A particle in a floor plan of nine rectangles

· · A · ·
B C D E F
· G H I ·

The columns are 3, 2, 2, 1 and 2 wide, and the rows, from the top, 1, 3 and 1 high. Bound the lowest eigenvalue λ of the continuum −∇² in the lettered region, with ψ = 0 on its walls. How much does λ rise when one rectangle is removed?

Bounds, including those on each rise, are rounded outwards (lower ones down, upper ones up). Gaps and rises come from the printed bounds.

Enlarging the region lowers λ, so the enclosing 10×5 box gives λ ≥ π²(1/100 + 1/25) ≥ 0.4934. Rounding it into a disc of the same area 37 also lowers it (Faber–Krahn), so λ ≥ 2.4048²π/37 ≥ 0.4910. Along a wall-to-wall chord of length ℓ, the kinetic energy is at least π²/ℓ² per unit probability. Summed over the axis-parallel chords through a point, 1/ℓ² is 1/100 + 1/25 = 1/20 in D; 1/100 + 1/16 = 29/400 in C and E; 1/25 + 1/25 = 2/25 in H; 1/25 + 1/16 = 41/400 in G and I; 1/100 + 1/9 = 109/900 in B and F; 1/25 + 1/4 = 29/100 in A. So λ ≥ π²/20 ≥ 0.4934.

The inscribed 5×4 rectangle CDEGHI gives λ ≤ 41π²/400 ≤ 1.012. A better trial state mixes the normalized ground states of three rectangles, each extended by zero: u₁ on CDEGHI (5×4, level 1.012), u₂ on BCDEF (10×3, level 1.196) and u₃ on ADH (2×5, level 2.863). Where they overlap, (∫uᵢuⱼ, ∫∇uᵢ·∇uⱼ) is (0.747, 0.535) for u₁u₂; (0.685, 0.542) for u₁u₃; (0.485, 0.240) for u₂u₃. These are rounded to the safe side, and ψ = 10u₁ + 6u₂ + u₃ has ∫ψ² ≥ 246.16 and ∫|∇ψ|² ≤ 225.039, so λ ≤ 0.9142.

Hersch's method gives each shared edge its own number p, and adds p∫ψ² over that edge to the energy on one side and −p∫ψ² on the other, which changes nothing in total. Each rectangle then separates into intervals with these Robin coefficients at their ends (∞ at walls), and λ is at least the lowest rectangle's level. The table gives each interval's two coefficients and its ground state, with rounded constants and coordinates measured within the rectangle, and adds up the exact levels, each rounded down.

rectangle | x ends: ground state | y ends: ground state | level ≥
A | (∞, ∞): sin(πx/2) | (−1.52, ∞): sinh(1.32(1−y)) | 2.467 − 1.732 = 0.735
B | (∞, −0.64): sinh(0.607x) | (∞, ∞): sin(πy/3) | −0.369 + 1.096 = 0.727
C | (0.64, −0.21): sin(0.250x + 0.37) | (0.97, ∞): sin(0.814(3−y)) | 0.062 + 0.663 = 0.725
D | (0.21, 0.42): cos(0.526x − 0.38) | (0.78, 1.52): sin(0.672(3−y) + 0.42) | 0.277 + 0.451 = 0.728
E | (−0.42, 0.72): sinh(0.0467(1−x) + 0.065) | (1.33, ∞): sin(0.856(3−y)) | −0.003 + 0.733 = 0.730
F | (−0.72, ∞): sinh(0.600(2−x)) | (∞, ∞): sin(πy/3) | −0.361 + 1.096 = 0.735
G | (∞, 0.02): sin(0.798x) | (∞, −0.97): sin(0.299y) | 0.636 + 0.089 = 0.725
H | (−0.02, 0.31): cos(0.340x + 0.059) | (∞, −0.78): sin(0.795y) | 0.115 + 0.631 = 0.746
I | (−0.31, ∞): sin(1.34(1−x)) | (∞, −1.33): sinh(1.03y) | 1.806 − 1.058 = 0.748

Hence λ ≥ 0.725, set by C and G. Subdividing tightens this. Each row below uses the optimal p on its grid for the lower bound, and Rayleigh–Ritz with piecewise biquadratic functions for the upper one. Graded parts grow as 1:3:5:… from both ends.

parts per side | numbers p | functions | lower | upper | gap/upper | time
1 | 10 | 21 | 0.728 | 0.791 | 8.0% | 7 ms
2 equal | 56 | 113 | 0.739 | 0.780 | 5.3% | 10 ms
4 equal | 256 | 513 | 0.754 | 0.775 | 2.7% | 30 ms
8 equal | 1088 | 2177 | 0.7636 | 0.7731 | 1.2% | 80 ms
8 graded | 1088 | 2177 | 0.7679 | 0.7722 | 0.56% | 0.1 s
16 graded | 4480 | 8961 | 0.7707 | 0.7720 | 0.17% | 0.5 s

The certificate's 0.725 closes 83% of the gap between the chords' 0.4934 and the upper bound 0.7720.

Removing a rectangle can only raise λ. The same method encloses the new level, here for six of the rectangles, favouring the well-occupied ones, beside the (uncertified) probability that each held before. Rises are measured from [0.7707, 0.7720].

removed | probability | lower | upper | rise
A | 0.6% | 0.8273 | 0.8285 | 7.1% to 7.5%
C, which cuts off B | 28% | 1.167 | 1.171 | 51% to 52%
D, which cuts off A | 49% | 1.407 | 1.410 | 82% to 83%
E, which cuts off F | 10% | 0.9695 | 0.9717 | 25% to 27%
F | 2.8% | 0.8385 | 0.8404 | 8.6% to 9.1%
H | 3.7% | 1.007 | 1.012 | 30% to 32%